Two-sided bounds on the three lowest D levels of charges −2/3, −1, +4 with masses 6, 1, ∞

Particles 1, 2 and 3 have charges −2/3, −1, +4 and masses 6, 1, ∞, and move in continuous space. With ħ = 1,
H = p₁²/12 + p₂²/2 − 8/(3r₁) − 4/r₂ + 2/(3r₁₂),
where r₁ and r₂ are measured from particle 3.
The D sector has L = 2 and even parity. Its continuum starts at E∞ = −64/3, the 1s energy of the pair (1, 3). Enclose its lowest levels E₁ ≤ E₂ ≤ E₃, relative to the binding energies Bₖ = E∞ − Eₖ.

Bounds and the final ranges are rounded outwards (lower ends down, upper ends up). Gaps, shortfalls and percentages in the text come from the printed numbers, unless stated otherwise.

Dropping the repulsion. Removing the positive term 2/(3r₁₂) lowers every level and leaves the hydrogenic energies −64/(3n₁²) − 8/n₂², of which those with both particles above 1s lie in the continuum. So E₁ ≥ −22.2223 (1s3d), E₂ ≥ −21.8334 (1s4d), E₃ ≥ −21.6534 (1s5d) and E₄ ≥ −21.5556 (1s6d). Particle 1's orbital is named first. The radial functions begin 1s ∝ exp(−16r₁), 3d ∝ r₂² exp(−(4/3)r₂), 4d ∝ r₂²(1 − (1/3)r₂) exp(−r₂), 5d ∝ r₂²(1 − (8/15)r₂ + 0.0610r₂²) exp(−0.8r₂) and 6d ∝ r₂²(1 − (2/3)r₂ + (8/63)r₂² − 0.00705r₂³) exp(−(2/3)r₂).

Bazley's projection. Part of the repulsion can be put back: summed over the lowest j of these states, Cauchy–Schwarz gives 1/r₁₂ ≥ Σ |m⟩(D⁻¹)ₘₙ⟨n| with Dₘₙ = ⟨m|r₁₂|n⟩. For 1s3d, 1s4d, 1s5d and 1s6d,
D ≈ [2.63, −0.845, −0.332, −0.194; −0.845, 5.25, −1.54, −0.607; −0.332, −1.54, 8.63, −2.38; −0.194, −0.607, −2.38, 12.8],
(2/3)D⁻¹ ≈ [0.274, 0.0520, 0.0228, 0.0109; 0.0520, 0.146, 0.0319, 0.0137; 0.0228, 0.0319, 0.0889, 0.0184; 0.0109, 0.0137, 0.0184, 0.0563],
whose diagonal keeps 93%, 87%, 83% and 76% of their mean repulsions 0.296, 0.167, 0.107 and 0.0741. Adding such a matrix, unrounded, to the j energies and diagonalizing gives the bounds below, for some of the j tried. States left out keep their energies, and are named in brackets where they set a bound.
j | up to | E₁ ≥ | E₂ ≥ | E₃ ≥ | E₄ ≥
1 | 1s3d | −21.9685 | −21.8334 (1s4d) | −21.6534 (1s5d) | −21.5556 (1s6d)
2 | 1s4d | −21.9617 | −21.6924 | −21.6534 (1s5d) | −21.5556 (1s6d)
3 | 1s5d | −21.9597 | −21.6891 | −21.5621 | −21.5556 (1s6d)
4 | 1s6d | −21.9588 | −21.6878 | −21.5613 | −21.4966 (1s7d)
5 | 1s7d | −21.9583 | −21.6872 | −21.5606 | −21.4915
15 | 1s17d | −21.9573 | −21.6860 | −21.5595 | −21.4905

Temple and Lehmann. Take the bound on E₄ as ρ = −21.4905. No level lies between E₃ and ρ, so (H − E₃)(H + 21.4905) ≥ 0. Any ψ with ⟨H⟩ < −21.4905 and variance σ² then gives E₃ ≥ ⟨H⟩ − σ²/(−21.4905 − ⟨H⟩). Temple's bound uses the third Rayleigh–Ritz function, and Lehmann's the function that maximizes the right-hand side, among
ψ = [w₂²P(Ω) + w₁w₂P(Ω − 2) + w₁²P(Ω − 4)] exp(−16r₁ − 0.67r₂) + [w₂²P(Ω − 1) + w₁w₂P(Ω − 2)] exp(−12r₁ − 12r₂),
where wⱼ = xⱼ + iyⱼ, and each P(n) is any polynomial of degree n in r₁, r₂, r₁₂ (absent for n < 0). For φ = w₂² exp(−16r₁ − 0.67r₂), with θᵢ the angle at particle i,
Hφ/φ ≈ −21.558 − 1.99/r₂ + 2/(3r₁₂),
[H, r₁₂]φ/φ ≈ −19/(6r₁₂) + (8/3) cos θ₁ + 0.67 cos θ₂ + 2w₁/(w₂r₁₂),
so a factor 1 + (4/7)r₁₂ cancels φ's pole at r₁₂ = 0. The table gives the Ritz upper bound, that function's variance, the two lower bounds, and the gap from Lehmann to Ritz.
Ω | terms | Ritz | σ² | Temple | Lehmann | gap/B₃ | seconds
1 | 5 | −0.45 | 152 | – | – | – | 0.01
2 | 16 | −21.55554 | 3.65e-5 | −21.55611 | −21.55604 | 0.0023 | 0.04
3 | 38 | −21.55555 | 2.93e-5 | −21.55601 | −21.55588 | 0.0015 | 0.1
4 | 76 | −21.555556 | 2.11e-5 | −21.55589 | −21.55575 | 8.7e-4 | 0.3
5 | 135 | −21.555556 | 1.21e-5 | −21.55575 | −21.555649 | 4.2e-4 | 0.9
6 | 220 | −21.555556 | 5.60e-6 | −21.555643 | −21.555596 | 1.8e-4 | 2
Up to Ω = 1 the Ritz value exceeds −21.4905, so no lower bound is given. Interval arithmetic certifies −21.555596 ≤ E₃ ≤ −21.555556, and the upper bound gives the scale B₃ ≈ 0.2222.

A certificate of 10 terms:
ψ = (1 − 0.442r₂ + 0.00246r₁₂ + 0.041r₂² − 0.000822r₂r₁₂ + 0.000172r₂³ + 0.0000306r₂r₁₂²) w₂² exp(−16r₁ − 0.67r₂) + (−5.65r₂² + 6r₂r₁₂ − 1.46r₁r₁₂) w₂² exp(−12r₁ − 12r₂)
has ⟨H⟩ ≈ −21.555555 and σ² ≈ 2.26e-5. Subtracting 2.26e-5/0.065055 gives E₃ ≥ −21.55591, which is 0.0016 B₃ short of the upper bound. Refitting without each term in turn, with unrounded coefficients, multiplies the shortfall by 71, 42, 1.2, 13, 1.2, 1.1, 1.2, 1.1, 1.2, 1.0.

What mattered for E₃. With the space at Ω = 4 restricted in one way at a time, the unrounded bounds lie this far from the unrounded Ritz value at Ω = 6, in units of B₃:
restriction | terms | Ritz above | Lehmann below
full space | 76 | 1.7e-6 | 8.4e-4
without exp(−12r₁ − 12r₂) | 46 | 2.9e-6 | 0.0013
no r₁₂ in P | 38 | 3.7e-6 | 0.0016
even powers of r₁₂ in P | 50 | 2.9e-6 | 0.0013
P linear in r₁₂ | 60 | 1.7e-6 | 8.6e-4
P quadratic in r₁₂ | 71 | 1.7e-6 | 8.4e-4
only the factor w₂² | 55 | 2.2e-6 | 9.6e-4
exact cusps for each factor and exponential | 52 | 0.0053 | 0.049

Level 2. The lower bound on E₃, rounded down, now serves as ρ = −21.556, with
ψ = [w₂²P(Ω) + w₁w₂P(Ω − 2) + w₁²P(Ω − 4)] exp(−16r₁ − 1.1r₂) + [w₂²P(Ω − 1) + w₁w₂P(Ω − 2)] exp(−12r₁ − 12r₂). Its first term has Hφ/φ ≈ −21.938 − 0.7/r₂ + 2/(3r₁₂).
Ω | terms | Ritz | σ² | Temple | Lehmann | gap/B₂ | seconds
1 | 5 | −21.604 | 0.0490 | −22.7 | −21.96 | 1.0 | 0.01
2 | 16 | −21.672 | 0.01007 | −21.759 | −21.693 | 0.060 | 0.02
3 | 38 | −21.6796 | 0.00261 | −21.701 | −21.6813 | 0.0049 | 0.06
4 | 76 | −21.68049 | 3.77e-4 | −21.6836 | −21.68063 | 4.0e-4 | 0.2
5 | 135 | −21.680554 | 3.96e-5 | −21.68088 | −21.680571 | 4.9e-5 | 0.6
6 | 220 | −21.6805580 | 2.48e-6 | −21.680578 | −21.6805608 | 8.1e-6 | 2
At Ω = 2, by the unrounded values, Lehmann gives up about 0.0036 in ⟨H⟩ to cut σ² from 0.01007 to 0.00266. So −21.6805608 ≤ E₂ ≤ −21.6805580, and the upper bound gives the scale B₂ ≈ 0.3472.

A certificate of 9 terms:
ψ = (1 − 0.079r₂ + 0.019r₁₂ − 0.0106r₁r₂ + 0.0107r₁r₁₂ − 0.00431r₁₂² − 0.0166r₂³ − 0.00000794r₁r₁₂² + 0.000279r₁₂³) w₂² exp(−16r₁ − 1.1r₂)
has ⟨H⟩ ≈ −21.678207 and σ² ≈ 3.88e-4. Subtracting 3.88e-4/0.122207 gives E₂ ≥ −21.68139, which is 0.0024 B₂ short of the upper bound. Refitted without each term in turn, the shortfall grows by factors of 94, 3.8, 1.2, 1.0, 1.0, 1.1, 330, 1.0, 1.1.

Lehmann's bound on E₂ at Ω = 4, with other proved values of ρ, each rounded down, and its shortfall from the upper bound −21.6805580:
level that ρ bounds, and how | ρ | E₂ ≥ | shortfall/B₂
E₃, no repulsion | −21.6534 | −21.68156 | 0.0029
E₃, Bazley, j = 15 | −21.56 | −21.68064 | 2.4e-4
E₃, as above | −21.556 | −21.68063 | 2.1e-4

Level 1. The lower bound on E₂, rounded down, now serves as ρ = −21.681, with
ψ = [w₂²P(Ω) + w₁w₂P(Ω − 2) + w₁²P(Ω − 4)] exp(−16r₁ − 1.4r₂) + [w₂²P(Ω − 1) + w₁w₂P(Ω − 2)] exp(−12r₁ − 12r₂). Its first term has Hφ/φ ≈ −22.313 + 0.2/r₂ + 2/(3r₁₂).
Ω | terms | Ritz | σ² | Temple | Lehmann | gap/B₁ | seconds
0 | 1 | −21.90 | 0.0330 | −22.06 | −22.06 | 0.26 | 0.01
1 | 5 | −21.9479 | 0.00391 | −21.963 | −21.9530 | 0.0083 | 0.01
2 | 16 | −21.95048 | 5.39e-4 | −21.9525 | −21.95080 | 5.2e-4 | 0.03
3 | 38 | −21.950617 | 5.04e-5 | −21.95081 | −21.950662 | 7.3e-5 | 0.08
4 | 76 | −21.9506227 | 7.64e-6 | −21.950652 | −21.9506324 | 1.6e-5 | 0.2
5 | 135 | −21.95062293 | 1.154e-6 | −21.9506273 | −21.9506249 | 3.2e-6 | 0.7
6 | 220 | −21.95062294 | 2.62e-7 | −21.95062392 | −21.95062344 | 8.1e-7 | 3
At Ω = 2, by the unrounded values, Lehmann gives up about 3.9e-4 in ⟨H⟩ to cut σ² from 5.39e-4 to 1.89e-4. So −21.95062344 ≤ E₁ ≤ −21.95062294, and the upper bound gives the scale B₁ ≈ 0.6173.

A certificate of 8 terms:
ψ = (1 + 0.28r₂ + 0.022r₁₂ + 0.036r₂² − 0.056r₁r₂ + 0.056r₁r₁₂ − 0.003r₁₂² + 0.0066r₂³) w₂² exp(−16r₁ − 1.4r₂)
has ⟨H⟩ ≈ −21.950576 and σ² ≈ 4.61e-5. Subtracting 4.61e-5/0.269576 gives E₁ ≥ −21.95075, which is 2.1e-4 B₁ short of the upper bound. Refitted without each term in turn, the shortfall grows by factors of 160, 15, 1.9, 1.7, 1.5, 1.5, 1.5, 1.6.

Where the slack in E₁ is. By quadrature, each range of the larger distance holds these shares of the Ritz function's probability and variance:
max(r₁, r₂) | probability at Ω = 4 | σ² at Ω = 2 | σ² at Ω = 4
below 0.03 | < 0.1% | < 0.1% | < 0.1%
0.03 to 0.3 | < 0.1% | 42.9% | 48.0%
0.3 to 3 | 50.0% | 46.6% | 43.3%
3 to 8 | 49.9% | 9.8% | 6.9%
above 8 | 0.1% | 0.7% | 1.8%

Bazley's slack. At j = 15, with an eigenvector of about 0.980 1s3d − 0.19 1s4d − 0.047 1s5d − 0.023 1s6d + …, the bound E₁ ≥ −21.9573 falls short of the best upper bound by 0.011 B₁. By the unrounded bounds, adding the single state 2p2p recovers 0.50% of the shortfall, 2s3d 0.0018%, 2p3p 0.20% and 3p2p 0.071%. Adding 3d2s or 3s3d recovers under 0.001%. These gains needn't add, and these states together recover 0.67%.

What follows. Far out, particle 2 feels −10/(3r), so B = 50/(9ν²) defines an effective quantum number ν. The last 3 columns show how far each lower bound falls short of the best upper one, divided by that level's scale.
k | Bₖ | ν | no repulsion | Bazley | Lehmann
1 | 0.61728960 to 0.61729011 | 2.999985 to 2.999987 | 0.44 | 0.011 | 8.1e-7
2 | 0.3472246 to 0.3472275 | 3.99996 to 3.99999 | 0.44 | 0.016 | 8.1e-6
3 | 0.222222 to 0.222263 | 4.9995 to 5.0001 | 0.44 | 0.018 | 1.8e-4